The order of the levels of a one-electron model of Mo⁵⁺

In the continuum in three dimensions, H = −½∇² + V(r) in atomic units, with V(r) = −(6 + 36/(1 + 3.6(e^(1.4r) − 1)))/r. The parameters are round model values. A level's label starts with its number of radial nodes plus ℓ + 1. In what order do the bound levels come, as 37 spin-½ particles fill them, and how short a proof does each step have?

Bounds are rounded outwards (lower ones down, upper ones up), and each staircase's heights away from the curve that it bounds, sometimes with an extra margin. Gaps between levels come from the printed numbers.

At a fixed energy ε, w = √r times the radial function obeys w″ = Qw in the variable ln r, with Q = (ℓ + ½)² + 2r²(V − ε). By Sturm's theorem its zeros count the sector's levels below ε, and raising Q can only remove zeros. So a staircase above Q can prove that one level is below ε, and a staircase below Q that the next is above. The table lists consecutive levels from a validated integration, leaving out the deepest, with the running number of states. It then gives the gap to the next level, between the middles of their intervals and relative to the lower one's binding energy, a separating ε, and the fewest steps found for the two staircases, with at most 60 each and round radii.

level | E between | states | gap | ε | steps
2p | −100.6 and −100.5 | 10 | 77% | −62 | 7 + 6
3s | −23.50 and −23.49 | 12 | 12% | – | none found
3p | −20.63 and −20.62 | 18 | 26% | −17 | 23 + 16
3d | −15.24 and −15.23 | 28 | 59% | −11 | 9 + 12
4s | −6.285 and −6.284 | 30 | 16% | – | none found
4p | −5.302 and −5.301 | 36 | 32% | −4.5 | 30 + 13
4d | −3.625 and −3.624 | 46 | 36% | −3 | 18 + 24
5s | −2.332 and −2.331 | 48 | 14% | – | none found
5p | −2.010 and −2.009 | 54 | 6.3% | – | none found
4f | −1.884 and −1.883 | 68 | – | – | –
In this model the 37 particles leave nine places free in 4d.

Three of these pairs of staircases are written out below. On a step of height ±k², let a be k times its length in ln r. Then y = w′/w becomes k(y + k tanh a)/(k + y tanh a) for +k², and k(y − k tan a)/(k + y tan a) for −k². A finite first step starts w at y = k, and the last step adds a zero if it's entered with y < −k. A wall is an infinitely high step, which starts w at zero or ends the count. Each row gives the radius where a step ends, its height (proved in interval arithmetic), a, the new y and the zeros so far. The proof itself uses unrounded a and y.

For 2p < −62, Q = 2.25 − 12r + 124r² − 360r/(18e^(1.4r) − 13), and a staircase above Q must give at least one zero:
r | height | a | y | zeros
0.032 | 2.26 | – | 1.503 | 0
0.056 | 0.02 | 0.07914 | 0.8233 | 0
0.085 | −1.14 | 0.4456 | 0.2290 | 0
0.19 | −2.07 | 1.157 | −2.238 | 0
0.255 | 0.04 | 0.05885 | −6.504 | 0
0.44 | 13.19 | 1.981 | 4.154 | 1
∞ | wall | – | – | 1

For 3s > −62, Q = 0.25 − 12r + 124r² − 360r/(18e^(1.4r) − 13), and a staircase below Q must give at most two zeros:
r | height | a | y | zeros
0.0018 | 0.1 | – | 0.3162 | 0
0.0054 | −0.19 | 0.4789 | 0.06532 | 0
0.011 | −0.62 | 0.5602 | −0.4074 | 0
0.022 | −1.38 | 0.8143 | −2.612 | 0
0.32 | −4.67 | 5.786 | −0.8681 | 2
∞ | 1.51 | – | k ≈ 1.229 | 2

For 3p < −17, Q = 2.25 − 12r + 34r² − 360r/(18e^(1.4r) − 13), and a staircase above Q must give at least two zeros:
r | height | a | y | zeros
0.014 | 2.26 | – | 1.503 | 0
0.0235 | 1.15 | 0.5554 | 1.197 | 0
0.032 | 0.48 | 0.2139 | 0.9848 | 0
0.04 | −0.07 | 0.05904 | 0.7944 | 0
0.048 | −0.56 | 0.1364 | 0.6037 | 0
0.056 | −1.01 | 0.1549 | 0.4084 | 0
0.064 | −1.43 | 0.1597 | 0.2046 | 0
0.073 | −1.82 | 0.1775 | −0.03646 | 0
0.083 | −2.23 | 0.1917 | −0.3279 | 0
0.097 | −2.65 | 0.2537 | −0.7914 | 0
0.115 | −3.17 | 0.3031 | −1.566 | 0
0.215 | −3.76 | 1.213 | 5.817 | 1
0.34 | −5.56 | 1.081 | 0.2485 | 1
0.39 | −5.02 | 0.3074 | −0.4470 | 1
0.43 | −4.41 | 0.2050 | −0.9247 | 1
0.48 | −3.44 | 0.2040 | −1.459 | 1
0.53 | −2.25 | 0.1486 | −1.971 | 1
0.58 | −0.85 | 0.08312 | −2.491 | 1
0.64 | 1.09 | 0.1028 | −3.155 | 1
0.73 | 4.51 | 0.2794 | −4.327 | 1
0.87 | 11 | 0.5819 | −8.187 | 1
1.3 | 39.34 | 2.519 | 6.918 | 2
∞ | wall | – | – | 2

For 3d > −17, Q = 6.25 − 12r + 34r² − 360r/(18e^(1.4r) − 13), and a staircase below Q must give no zeros:
r | height | a | y | zeros
0.062 | 2.27 | – | 1.507 | 0
0.082 | 1.38 | 0.3284 | 1.336 | 0
0.1 | 0.71 | 0.1672 | 1.169 | 0
0.12 | 0.09 | 0.05470 | 0.9770 | 0
0.14 | −0.43 | 0.1011 | 0.7910 | 0
0.16 | −0.86 | 0.1238 | 0.6107 | 0
0.185 | −1.26 | 0.1630 | 0.3911 | 0
0.21 | −1.55 | 0.1578 | 0.1838 | 0
0.36 | −1.84 | 0.7311 | −0.9209 | 0
0.41 | −1.38 | 0.1528 | −1.253 | 0
0.47 | −0.75 | 0.1183 | −1.638 | 0
0.54 | 0.34 | 0.08095 | −2.057 | 0
0.63 | 2.01 | 0.2185 | −2.547 | 0
0.76 | 4.74 | 0.4084 | −3.115 | 0
1.65 | 9.78 | 2.424 | −1.885 | 0
∞ | 75.48 | – | k ≈ 8.688 | 0

For 3d < −11, Q = 6.25 − 12r + 22r² − 360r/(18e^(1.4r) − 13), and a staircase above Q must give at least one zero:
r | height | a | y | zeros
0.082 | 6.26 | – | 2.502 | 0
0.13 | 1.31 | 0.5274 | 1.485 | 0
0.18 | −0.38 | 0.2006 | 0.9129 | 0
0.24 | −1.57 | 0.3605 | 0.3456 | 0
0.45 | −2.45 | 0.9839 | −1.507 | 0
0.56 | −1.2 | 0.2396 | −2.674 | 0
0.73 | 2.12 | 0.3860 | −6.591 | 0
1.2 | 18.37 | 2.130 | 4.898 | 1
∞ | wall | – | – | 1

For 4s > −11, Q = 0.25 − 12r + 22r² − 360r/(18e^(1.4r) − 13), and a staircase below Q must give at most three zeros:
r | height | a | y | zeros
0.00155 | 0.12 | – | 0.3464 | 0
0.0042 | −0.1 | 0.3152 | 0.1793 | 0
0.0075 | −0.36 | 0.3479 | −0.03458 | 0
0.0115 | −0.67 | 0.3499 | −0.3385 | 0
0.017 | −1.08 | 0.4062 | −0.9134 | 0
0.027 | −1.77 | 0.6155 | −3.604 | 0
0.074 | −4.35 | 2.103 | −0.01540 | 1
0.11 | −5.76 | 0.9514 | −3.412 | 1
0.64 | −8.95 | 5.268 | 0.4949 | 3
0.81 | −5.83 | 0.5688 | −0.9271 | 3
1.05 | −1.83 | 0.3511 | −1.899 | 3
∞ | 6.11 | – | k ≈ 2.472 | 3